A rotor, row by row in Fourier space

(a) A particle on a ring has H = (p − 1/2)² + V on 2π-periodic functions, with p = −i d/dθ and V = −cos θ − 4 cos 2θ. Enclose its lowest energy E₀.
(b) As in (a), with V = −4 cos θ − 4 cos 2θ.

Bounds are rounded outwards (lower ones down, upper ones up). Gaps and percentages come from the rounded numbers as printed.

(a) On e^(inθ), H has the diagonal dₙ = (n − 1/2)², with −1/2 at distance 1 and −2 at distance 2. For weights wₙ > 0, 2|ab| ≤ ta² + b²/t with t = wₘ/wₙ on each link shows that H ≥ E if (dₙ − E)wₙ ≥ Σ|Hₙₘ|wₘ, summed over m ≠ n, in every row. Start from w = 1 and raise the weights to the least integers that work.

For E = −3 the weights are 2, 3, 5, 5, 3, 2 at n = −2, …, 3, and by symmetry half the rows suffice:
  n = 1: (13/4)·5 = 65/4 ≥ (1/2)(5 + 3) + 2(3 + 2) = 14
  n = 2: (21/4)·3 = 63/4 ≥ (1/2)(5 + 2) + 2(5 + 1) = 31/2
  n = 3: (37/4)·2 = 37/2 ≥ (1/2)(3 + 1) + 2(5 + 1) = 14
Further out w = 1, the left side is at least 61/4 and the right at most 19/2. So E₀ ≥ −3.

For E = −12/5 the weights are 3, 7, 15, 24, 24, 15, 7, 3 at n = −3, …, 4, and by symmetry half the rows suffice:
  n = 1: (53/20)·24 = 318/5 ≥ (1/2)(24 + 15) + 2(15 + 7) = 127/2
  n = 2: (93/20)·15 = 279/4 ≥ (1/2)(24 + 7) + 2(24 + 3) = 139/2
  n = 3: (173/20)·7 = 1211/20 ≥ (1/2)(15 + 3) + 2(24 + 1) = 59
  n = 4: (293/20)·3 = 879/20 ≥ (1/2)(7 + 1) + 2(15 + 1) = 36
Further out w = 1, the left side is at least 453/20 and the right at most 18. So E₀ ≥ −12/5 = −2.4.

The amplitudes 1, 2, 5, 8, 8, 5, 2, 1 from n = −3 give E₀ ≤ [49/4 + 25 + 225/4 + 16 + 16 + 225/4 + 25 + 49/4 − (2 + 10 + 40 + 64 + 40 + 10 + 2) − 4(5 + 16 + 40 + 40 + 16 + 5)]/(1 + 4 + 25 + 64 + 64 + 25 + 4 + 1) = −437/188 < −2.324.

So −2.400 ≤ E₀ ≤ −2.324, a gap of 2.9% of the zero-point energy (2.65). Numerically (uncertified) E₀ ≈ −2.3496. On the same scale the lower bounds −3.000 and −2.400 miss it by 25% and 1.9%, and the upper by 0.97%.

(b) On e^(inθ), H has the diagonal dₙ = (n − 1/2)², with −2 at distance 1 and −2 at distance 2.

For E = −11/2 the weights are 2, 3, 5, 7, 7, 5, 3, 2 at n = −3, …, 4, and by symmetry half the rows suffice:
  n = 1: (23/4)·7 = 161/4 ≥ 2(7 + 5) + 2(5 + 3) = 40
  n = 2: (31/4)·5 = 155/4 ≥ 2(7 + 3) + 2(7 + 2) = 38
  n = 3: (47/4)·3 = 141/4 ≥ 2(5 + 2) + 2(7 + 1) = 30
  n = 4: (71/4)·2 = 71/2 ≥ 2(3 + 1) + 2(5 + 1) = 20
Further out w = 1, the left side is at least 103/4 and the right at most 14. So E₀ ≥ −11/2 = −5.5.

For E = −31/6 the weights are 2, 5, 10, 15, 15, 10, 5, 2 at n = −3, …, 4, and by symmetry half the rows suffice:
  n = 1: (65/12)·15 = 325/4 ≥ 2(15 + 10) + 2(10 + 5) = 80
  n = 2: (89/12)·10 = 445/6 ≥ 2(15 + 5) + 2(15 + 2) = 74
  n = 3: (137/12)·5 = 685/12 ≥ 2(10 + 2) + 2(15 + 1) = 56
  n = 4: (209/12)·2 = 209/6 ≥ 2(5 + 1) + 2(10 + 1) = 34
Further out w = 1, the left side is at least 305/12 and the right at most 18. So E₀ ≥ −31/6 > −5.167.

The amplitudes 1, 3, 6, 9, 9, 6, 3, 1 from n = −3 give E₀ ≤ [49/4 + 225/4 + 81 + 81/4 + 81/4 + 81 + 225/4 + 49/4 − 4(3 + 18 + 54 + 81 + 54 + 18 + 3) − 4(6 + 27 + 54 + 54 + 27 + 6)]/(1 + 9 + 36 + 81 + 81 + 36 + 9 + 1) = −2561/508 < −5.041.

So −5.167 ≤ E₀ ≤ −5.041, a gap of 4.3% of the zero-point energy (2.94). Numerically (uncertified) E₀ ≈ −5.0648. On the same scale the lower bounds −5.500 and −5.167 miss it by 15% and 3.5%, and the upper by 0.81%.